Two-electron density-matrix bounds for 1,4-dioxin (C₄H₄O₂), (12e, 12o)

The model geometry is planar D2h, with these bond lengths in Å: C1–C2, C3–C4 1.32; C1–O2, C2–O1, C3–O1, C4–O2 1.39; C1–H1, C2–H2, C3–H3, C4–H4 1.08. Angles: C3–O1–C2 112°, H2–C2–O1 112°. H is the Coulomb Hamiltonian of 12 electrons in the 12 natural orbitals of a ¹Ag CASSCF/cc-pVDZ solution, with 16 inner orbitals (5 ag, 1 b₂g, 2 b₃g, 4 b₁u, 3 b₂u, 1 b₃u) kept full. This finite model is defined by its integrals in double precision, and its lower bounds say nothing about the continuum.

Orbitals (D2h labels; main atomic weights):
1 (ag): σ(C–O); O 2p 58%, C 2p 31%
2 (b₁u): σ(C–O); O 2p 63%, C 2p 21%
3 (b₂u): σ(C–O); O 2p 58%, C 2p 33%
4 (b₃g): σ(C–O); O 2p 62%, C 2p 27%
5 (b₁g): π(C–C); C 2p 100%
6 (b₃u): mixed π; C 2p 92%
7 (au): π*(C–C); C 2p 100%
8 (b₂g): π*(C–C, C–O); C 2p 88%, O 2p 10%
9 (ag): σ*(C–O); C 2p 40%, O 2p 19%, O 2s 17%, non-valence 12%
10 (b₂u): σ*(C–O); C 2p 38%, O 2p 37%
11 (b₁u): σ*(C–O); C 2p 36%, C 2s 21%, O 2s 16%, non-valence 12%
12 (b₃g): σ*(C–O); C 2p 40%, O 2p 33%

The determinant Φ with occupations |222222000000⟩ lies at −303.4633 hartree. E is H's lowest singlet eigenvalue, in millihartree (mEh) from there, and −E will be called the correlation energy. How closely does each positivity condition bound E, and what does it forbid?

Energy bounds are rounded outwards (lower ones down, upper ones up). The gaps and percentages that follow come from the printed numbers, and are rounded down where marked ≥.

⟨H⟩ is linear in the one- and two-electron density matrices (the moments), so its minimum under conditions that every state obeys is a lower bound, here certified in interval arithmetic. The minimizing moments are called the optimum. With annihilators a, occupations n = a†a and their total N, ⟨B†B⟩ ≥ 0 for any linear combination B of monomials aa (D), a†a† (Q) or a†a (G). For aaa (T1) or a†aa (T2), the three-electron terms cancel in ⟨B†B + BB†⟩ ≥ 0. The moments are spin-invariant, and obey the sum rules ⟨X(N − 12)⟩ = ⟨XS_z⟩ = 0 for X = 1 or a†a. So the 12 electrons form 21 singlet and 45 triplet pairs, as do the 12 holes. The 780 distinct moments fill blocks of these sizes.
operators | Ag | B₁g | B₂g | B₃g | Au | B₁u | B₂u | B₃u
D, Q, spin 0 | 16 | 8 | 8 | 10 | 8 | 10 | 10 | 8
D, Q, spin 1 | 4 | 8 | 8 | 10 | 8 | 10 | 10 | 8
G, spin 0 | 20 | 16 | 16 | 20 | 16 | 20 | 20 | 16
G, spin 1 | 20 | 16 | 16 | 20 | 16 | 20 | 20 | 16
T1, spin 1/2 | 74 | 69 | 69 | 74 | 69 | 74 | 74 | 69
T1, spin 3/2 | 26 | 29 | 29 | 26 | 29 | 26 | 26 | 29
T2, spin 1/2 | 224 | 208 | 208 | 224 | 208 | 224 | 224 | 208
T2, spin 3/2 | 100 | 98 | 98 | 100 | 98 | 100 | 100 | 98

H couples Φ by V = 140 mEh to a function with occupations |222211110000⟩ that lies Δ = 1061 above it, so those two alone reach about Δ/2 − √(V² + Δ²/4) = −18. Full CI (28,704 ¹Ag functions) gives a state Ψ with the leading weights |222222000000⟩ 0.884, |222211110000⟩ 0.033, |222202200000⟩ 0.011, |222220200000⟩ 0.0094, |222220020000⟩ 0.0077, |222202020000⟩ 0.0053 and occupations 1.978, 1.977, 1.977, 1.975, 1.925, 1.924, 0.084, 0.067, 0.027, 0.024, 0.021, 0.020. Ψ proves E ≤ −165.906 and is numerically exact, so a lower bound's gap to that is its own slack. Among cheaper upper bounds, CISD (107 functions) gives −152.3, CISDT (767 functions) gives −152.5 and CISDTQ (3,650 functions) gives −165.36.

In the ladder, Pauli caps each spin orbital at one electron. An eigenvalue is the least value of a condition's mean square over B with coefficients of norm 1, and the last column has those below −10⁻⁵ of the next two conditions, at each optimum.
conditions | E ≥ | gap | gap over −E | seconds | eigenvalues
D | −14874 | 14708.094 | 8865% | 0.2 | Q −5.0, G −30
D+Pauli | −9634 | 9468.094 | 5707% | 0.2 | Q −1.0, G −10
DQ | −4809 | 4643.094 | 2799% | 0.2 | G −5.0, T1 −0.50
DG | −183.91 | 18.004 | 11% | 0.3 | Q −0.042, T1 −0.040
DQG | −180.45 | 14.544 | 8.8% | 0.4 | T1 −0.0073, T2 −0.015
DQG+T1 | −170.62 | 4.714 | 2.8% | 1.3 | T2 −0.0066
DQG+T2 | −166.421 | 0.515 | 0.31% | 9.9 | –
DQG+T1+T2 | −166.421 | 0.515 | 0.31% | 11 | –

D alone lets orbital 2 [σ(C–O)] hold 5.32 electrons, and Pauli closes 36% of the D gap.

The D+Pauli optimum violates Q, for example on orbitals 2, 3 [σ(C–O)]. For B = a†₂↑a†₃↑, B†B = (1−n₂↑)(1−n₃↑) = 1 − n₂↑ − n₃↑ + n₂↑n₃↑ has the rounded mean 0.000 in Ψ, but −0.806 in that optimum. In all, Q closes 51% of the D+Pauli gap. Imposing this inequality alone gives E ≥ −9618, or 0.3% of the gain from Q. All of Q on these 2 orbitals gives E ≥ −9608, or 0.5% of that gain.

The DQ optimum violates G, for example on orbitals 5 [π(C–C)] and 11 [σ*(C–O)]. For B = a†₅↑a₁₁↑, B†B = (1−n₅↑)n₁₁↑ = n₁₁↑ − n₅↑n₁₁↑ has the mean 0.001 in Ψ, but −1.211 in that optimum. In all, G closes 99.7% of the DQ gap. Imposing this inequality alone gains next to nothing. All of G on these 2 orbitals gains next to nothing.

The DG optimum violates Q, for example on orbitals 1 [σ(C–O)] and 6 [mixed π]. Take B₁ = a†₆↑a†₆↓ and B₂ = a†₁↑a†₁↓.
rounded mean of | Ψ | DG
B₁†B₁ = (1−n₆↑)(1−n₆↓) = 1 − n₆↑ − n₆↓ + n₆↑n₆↓ | 0.019 | 0.018
B₂†B₂ = (1−n₁↑)(1−n₁↓) = 1 − n₁↑ − n₁↓ + n₁↑n₁↓ | 0.003 | 0.006
B₁†B₂ = a₆↓a₆↑a†₁↑a†₁↓ = a†₁↑a†₁↓a₆↓a₆↑ | 0.001 | −0.019
In the last column the cross term's size exceeds the Cauchy–Schwarz limit √(0.018×0.006) = 0.010. For B = B₁ + B₂, ⟨B†B⟩ = 0.018 + 0.006 − 2×0.019 = −0.014, against 0.024 in Ψ. In all, Q closes 19% of the DG gap. Imposing this 2×2 block alone gains next to nothing. All of Q on these 2 orbitals gains next to nothing.

The DQG optimum violates T1, for example on orbitals 5 [π(C–C)], 6 [mixed π] and 8 [π*(C–C, C–O)]. For B = a₈↑a₆↑a₅↑ (braces are anticommutators), {B†, B} = n₅↑n₆↑n₈↑ + (1−n₅↑)(1−n₆↑)(1−n₈↑) = 1 − n₅↑ − n₆↑ − n₈↑ + n₅↑n₆↑ + n₅↑n₈↑ + n₆↑n₈↑ has the rounded mean 0.000 in Ψ, but −0.002 in that optimum. In all, T1 closes 68% of the DQG gap. Imposing this inequality alone gives E ≥ −180.39, or 0.6% of the gain from T1. All of T1 on these 3 orbitals gives E ≥ −180.39, or 0.6% of that gain.

The DQG optimum violates T2, for example on orbitals 2 [σ(C–O)], 5 [π(C–C)], 6 [mixed π], 7 [π*(C–C)] and 8 [π*(C–C, C–O)]. Take B₁ = a†₂↓a₈↑a₆↓ and B₂ = a†₂↓a₇↑a₅↓.
rounded mean of | Ψ | DQG
{B₁†, B₁} = (1−n₂↓)n₆↓n₈↑ + n₂↓(1−n₆↓)(1−n₈↑) = n₂↓ − n₂↓n₆↓ − n₂↓n₈↑ + n₆↓n₈↑ | 0.0210 | 0.0272
{B₂†, B₂} = (1−n₂↓)n₅↓n₇↑ + n₂↓(1−n₅↓)(1−n₇↑) | 0.0166 | 0.0087
{B₁†, B₂} = [(1−n₂↓) + n₂↓]a†₆↓a†₈↑a₇↑a₅↓ = a†₆↓a†₈↑a₇↑a₅↓ | −0.0172 | −0.0184
In the last column the cross term's size exceeds the Cauchy–Schwarz limit √(0.0272×0.0087) = 0.0154. For B = B₁ + 2B₂, ⟨B†B + BB†⟩ = 0.0272 + 4×0.0087 − 4×0.0184 = −0.0116, against 0.0186 in Ψ. In all, T2 closes 96% of the DQG gap. Imposing this 2×2 block alone gives E ≥ −180.43, or 0.1% of the gain from T2. All of T2 on these 5 orbitals gives E ≥ −180.25, or 1.4% of that gain.

T2 closes 89% of the DQG+T1 gap. Its eigenvalue −0.0066 at that optimum belongs to B = 0.32 a†₅↑a₇↑a₆↑ + 0.29 a†₅↓a₇↑a₆↓ + 0.29 a†₈↓a₇↓a₇↑ + 0.29 a†₇↓a₈↓a₇↑ + 0.29 n₈↓a₈↑ + …

The optima's moments, here and above, are uncertified. In this selection, n with no arrow counts both spins, and S is an orbital's spin.
rounded mean of | Ψ | DQG+T1+T2 | DQG+T1 | DQG | DQ
n₁ | 1.978 | 1.978 | 1.978 | 1.975 | 1.000
n₂ | 1.977 | 1.977 | 1.975 | 1.973 | 1.000
n₃ | 1.977 | 1.977 | 1.975 | 1.975 | 1.000
n₄ | 1.975 | 1.975 | 1.972 | 1.972 | 1.000
n₅ | 1.925 | 1.925 | 1.924 | 1.922 | 1.000
n₆ | 1.924 | 1.924 | 1.920 | 1.917 | 1.000
n₇ | 0.084 | 0.084 | 0.089 | 0.091 | 1.000
n₈ | 0.067 | 0.067 | 0.067 | 0.070 | 1.000
n₉ | 0.027 | 0.027 | 0.031 | 0.030 | 1.000
n₁₀ | 0.024 | 0.024 | 0.026 | 0.028 | 1.000
n₁₁ | 0.021 | 0.022 | 0.021 | 0.023 | 1.000
n₁₂ | 0.020 | 0.021 | 0.021 | 0.024 | 1.000
a†₇↑a†₇↓a₅↓a₅↑ | −0.108 | −0.108 | −0.110 | −0.116 | 0.000
a†₇↑a†₇↓a₆↓a₆↑ | −0.099 | −0.099 | −0.093 | −0.096 | 0.000
a†₈↑a†₈↓a₆↓a₆↑ | −0.090 | −0.090 | −0.094 | −0.100 | 0.000
S₅·S₆ | −0.025 | −0.025 | −0.021 | −0.024 | 0.000
S₉·S₁₁ | −0.005 | −0.005 | −0.003 | −0.005 | 0.000

So −166.421 ≤ E ≤ −165.906. CISD provably holds at least 152.3/180.45 ≥ 84.4% of the correlation energy by DQG, and 152.3/166.421 ≥ 91.5% by DQG+T1+T2.